Two electrons in FH₂⁹⁺, with neighbouring nuclei 0.6 bohr apart

Nuclei of charges 1, 9 and 1 are fixed in that order on a line, 0.6 bohr apart. In atomic units and in the continuum, an electron has h = −∇²/2 − Σ Zₖ/rₖ. Bound the lowest level E of H = h₁ + h₂ + 1/r₁₂.

Final and intermediate bounds are rounded outwards (lower ones down, upper ones up). Gaps come from the printed bounds.

1. The united atom. Sharing the kinetic energy and the repulsion as 1/11, 9/11, 1/11 makes H an average of ions of charge 11. Their bare ground state has ⟨r₁₂⟩ = 35/176, so Bazley's projection gives E ≥ −121 + min(176/35, 363/8) = −4059/35 ≥ −115.98.

2. The two lowest levels e₁ and e₂ of h. With K = (κ² − ∇²)/2, each 1/rₖ is K/κ on e^(−κrₖ) and at most K/(2κ) on its K-orthogonal complement (Coulomb Sturmians). In K's inner product their normalized overlap is S = (1 + κd)e^(−κd) at distance d. So h's nth level is at least −κ²/2 if Σ Zₖ + λₙ ≤ 2κ, where λₙ is the nth largest eigenvalue of SₖₗZₗ.
At κ = 10.1, S is at most 0.0165 (d = 0.6) and 0.0001 (d = 1.2), and λ₁ is at most the largest row sum with the weights 0.019, 1, 0.019:
nuclei 1 and 3: 1 + (9·0.0165 + 0.019·0.0001)/0.019 ≤ 8.816
nucleus 2: 9 + 0.038·0.0165 ≤ 9.001
As 11 + 9.001 ≤ 2·10.1, e₁ ≥ −10.1²/2 ≥ −51.01.
At κ = 6.01, S, rounded up by less than 0.001, is 0.126 and 0.007, and by interlacing λ₂ is at most the largest absolute row sum after removing nucleus 2:
nuclei 1 and 3: 1 + 0.007 = 1.007
As 11 + 1.007 ≤ 2·6.01, e₂ ≥ −18.07. Without repulsion, E ≥ −2·51.01 = −102.02.

3. Projecting on the unknown orbital. With Δ = e₂ − e₁, the dipole sum rule limits each coordinate's variance in h's ground state to 1/(2Δ), so ⟨r₁₂⟩ ≤ √(3/Δ) for two electrons in it. Bazley's bound 2e₁ + min(√(Δ/3), Δ) rises with both levels, so their lower bounds may stand in.
E ≥ −2·51.01 + min(√(32.94/3), 32.94) ≥ −98.71.

4. A trial state. Put both electrons in e^(−s) at nucleus 2, with s = 8.7r. Its kinetic energy is (1/2)·8.7², its self-repulsion is (5/8)·8.7, and its potential is 8.7·v(s), with v = 1/s − (1/s + 1)e^(−2s).
Charge 9 at the centre: v = 1.
Charge 2 at distance 0.6: s = 5.22 and v ≥ 0.19153.
So E ≤ 8.7² − 17.4·(9 + 2·0.19153) + (5/8)·8.7 ≤ −82.13.

Result: −98.71 ≤ E ≤ −82.13. Relative to the trial state's total binding, 82.13, the gaps are 41.2% (united atom), 24.2% (no repulsion) and 20.2% (sum rule). A Gaussian basis gives e₁ ≈ −43.83 and e₂ ≈ −13.96 (uncertified), with which step 3 would give −84.50. Every triplet lies above −51.01 − 18.07 = −69.08, so at least 13.05 above E.

Second case. Nuclei of charges 1, 9 and 1 are fixed in that order on a line, 0.8 bohr apart.

1. The united atom. As in the last case.

2. The two lowest levels e₁ and e₂ of h.
At κ = 10.1, S is at most 0.0029 (d = 0.8) and 0.0001 (d = 1.6), and λ₁ is at most the largest row sum with the weights 0.01, 1, 0.01:
nuclei 1 and 3: 1 + (9·0.0029 + 0.01·0.0001)/0.01 ≤ 3.611
nucleus 2: 9 + 0.02·0.0029 ≤ 9.001
As 11 + 9.001 ≤ 2·10.1, e₁ ≥ −10.1²/2 ≥ −51.01.
At κ = 6.01, S, rounded up by less than 0.001, is 0.048 and 0.001, and by interlacing λ₂ is at most the largest absolute row sum after removing nucleus 2:
nuclei 1 and 3: 1 + 0.001 = 1.001
As 11 + 1.001 ≤ 2·6.01, e₂ ≥ −18.07. Without repulsion, E ≥ −2·51.01 = −102.02.

3. Projecting on the unknown orbital. As in the last case.

4. A trial state. Put both electrons in e^(−s) at nucleus 2, with s = 8.7r. Its kinetic energy is (1/2)·8.7², its self-repulsion is (5/8)·8.7, and its potential is 8.7·v(s), with v = 1/s − (1/s + 1)e^(−2s).
Charge 9 at the centre: v = 1.
Charge 2 at distance 0.8: s = 6.96 and v ≥ 0.14367.
So E ≤ 8.7² − 17.4·(9 + 2·0.14367) + (5/8)·8.7 ≤ −80.47.

Result: −98.71 ≤ E ≤ −80.47. Relative to the trial state's total binding, 80.47, the gaps are 44.1% (united atom), 26.8% (no repulsion) and 22.7% (sum rule). A Gaussian basis gives e₁ ≈ −43.00 and e₂ ≈ −13.05 (uncertified), with which step 3 would give −82.84. Every triplet lies above −51.01 − 18.07 = −69.08, so at least 11.39 above E.

Third case. Nuclei of charges 1, 9 and 1 are fixed in that order on a line, 1.1 bohr apart.

1. The united atom. As in the last case.

2. The two lowest levels e₁ and e₂ of h.
At κ = 10.1, S is at most 0.0002 (d = 1.1) and 0.0001 (d = 2.2), and λ₁ is at most the largest row sum with the weights 0.01, 1, 0.01:
nuclei 1 and 3: 1 + (9·0.0002 + 0.01·0.0001)/0.01 ≤ 1.181
nucleus 2: 9 + 0.02·0.0002 ≤ 9.001
As 11 + 9.001 ≤ 2·10.1, e₁ ≥ −10.1²/2 ≥ −51.01.
At κ = 6.01, S, rounded up by less than 0.001, is 0.011 and 0.001, and by interlacing λ₂ is at most the largest absolute row sum after removing nucleus 2:
nuclei 1 and 3: 1 + 0.001 = 1.001
As 11 + 1.001 ≤ 2·6.01, e₂ ≥ −18.07. Without repulsion, E ≥ −2·51.01 = −102.02.

3. Projecting on the unknown orbital. As in the last case.

4. A trial state. Put both electrons in e^(−s) at nucleus 2, with s = 8.7r. Its kinetic energy is (1/2)·8.7², its self-repulsion is (5/8)·8.7, and its potential is 8.7·v(s), with v = 1/s − (1/s + 1)e^(−2s).
Charge 9 at the centre: v = 1.
Charge 2 at distance 1.1: s = 9.57 and v ≥ 0.10449.
So E ≤ 8.7² − 17.4·(9 + 2·0.10449) + (5/8)·8.7 ≤ −79.10.

Result: −98.71 ≤ E ≤ −79.10. Relative to the trial state's total binding, 79.10, the gaps are 46.6% (united atom), 29.0% (no repulsion) and 24.8% (sum rule). A Gaussian basis gives e₁ ≈ −42.32 and e₂ ≈ −12.17 (uncertified), with which step 3 would give −81.47. Every triplet lies above −51.01 − 18.07 = −69.08, so at least 10.02 above E.